Frustrating spins 1/2 and 3/2 on a triakis tetrahedron

Sites 1, 5, 7, 8 have spin s = 1/2; sites 2, 3, 4, 6 have spin s = 3/2. H = Σ J Sᵢ·Sⱼ over 18 bonds:
J = 2 on 1–7, 5–7, 7–8
J = 1 on 1–2, 1–4, 2–3, 2–8, 3–4, 3–6, 4–5, 5–6, 6–8
J = x on 2–4, 2–6, 2–7, 4–6, 4–7, 6–7
As x rises from 0, bound the first point x* at which the ground state's total spin changes.

Bounds are rounded outwards (lower ones down, upper ones up), and the intercepts and slopes of the states' lines are rounded up. Percentages come from the printed bounds.

Write H = A + xB. For x ≤ 0, Lieb–Mattis applies to the sublattices {1,3,5,8} and {2,4,6,7}, of spins 3×1/2 + 3/2 = 3 and 3×3/2 + 1/2 = 5, so S = 2. Let E be the lowest energy with S = 2, and F that of the other 8 sectors. Certified diagonalization (<0.1 s) gives, at x = 0:
S | multiplets | energy ≥ | slope ⟨B⟩ ≤
0 | 46 | −11.155 | −0.401
1 | 120 | −13.505 | 3.595
2 | 152 | −15.861 | 8.621
3 | 140 | −13.258 | 8.630
4 | 100 | −9.776 | 8.647
5 | 56 | −5.399 | 8.735
The 3 sectors left out have energy ≥ −0.148.

Split B into solvable pieces, with S(…) summing spins:
  0.5 S(2,4,6,7)² ≥ 0
Subtract the squares' s(s+1) terms, 1.5×3.75 + 0.5×0.75 = 6. So B ≥ −6. By Weyl, F ≥ −13.505 − 6x while E's state at x = 0 gives E ≤ −15.86 + 8.621x, so x* ≥ 2.355/14.621 ≥ 0.161.

E and F are concave, so they lie above their chords and below their states' lines ⟨A⟩ + x⟨B⟩. The spin holds while one of E's lines is under F's chords, and has changed once one of F's lines is under E's chords. A coarse scan first finds the spin changed at x = 0.5, so start there.
x = 0.5: E ≥ −11.65 with line −15.707 + 8.116x, and F ≥ −11.796 (S = 1) with line −13.371 + 3.153x.
  −15.707 + 8.116x minus F's chord is −2.202 at 0 and 0.147 at 0.5, so x* ≥ 0.5×2.202/2.349 ≥ 0.4687.
  −13.371 + 3.153x minus E's chord is 2.49 at 0 and −0.1445 at 0.5, so x* ≤ 0.5×2.49/2.6345 ≤ 0.4726.
x = 0.47: E ≥ −11.8935 with line −15.734 + 8.1714x, and F ≥ −11.8907 (S = 1) with line −13.3939 + 3.1987x.
  [0, 0.47] is safe: at worst, at 0.47, −11.893 < −11.891.
  −15.734 + 8.1714x minus F's chord is −0.002742 at 0.47 and 0.1477 at 0.5, so x* ≥ 0.47 + 0.03×0.002742/0.150442 ≥ 0.4705.
  −13.3939 + 3.1987x minus E's chord is 0.002989 at 0.47 and −0.14455 at 0.5, so x* ≤ 0.47 + 0.03×0.002989/0.147539 ≤ 0.4707.

So 0.4705 ≤ x* ≤ 0.4707. The width is 0.043% of the lower end, and Weyl's bound reached 34% of that end. To first order in x, S = 1 would cross at (−13.505 + 15.861)/(8.621 − 3.595) ≈ 0.469. Classical spins start to cant near 0.462. Further diagonalization finds a ground state with S = 1 at x = 0.472 and 0.5; S = 0 at x = 1; S = 1 at x = 1.5, 2, 3, 5 and 10.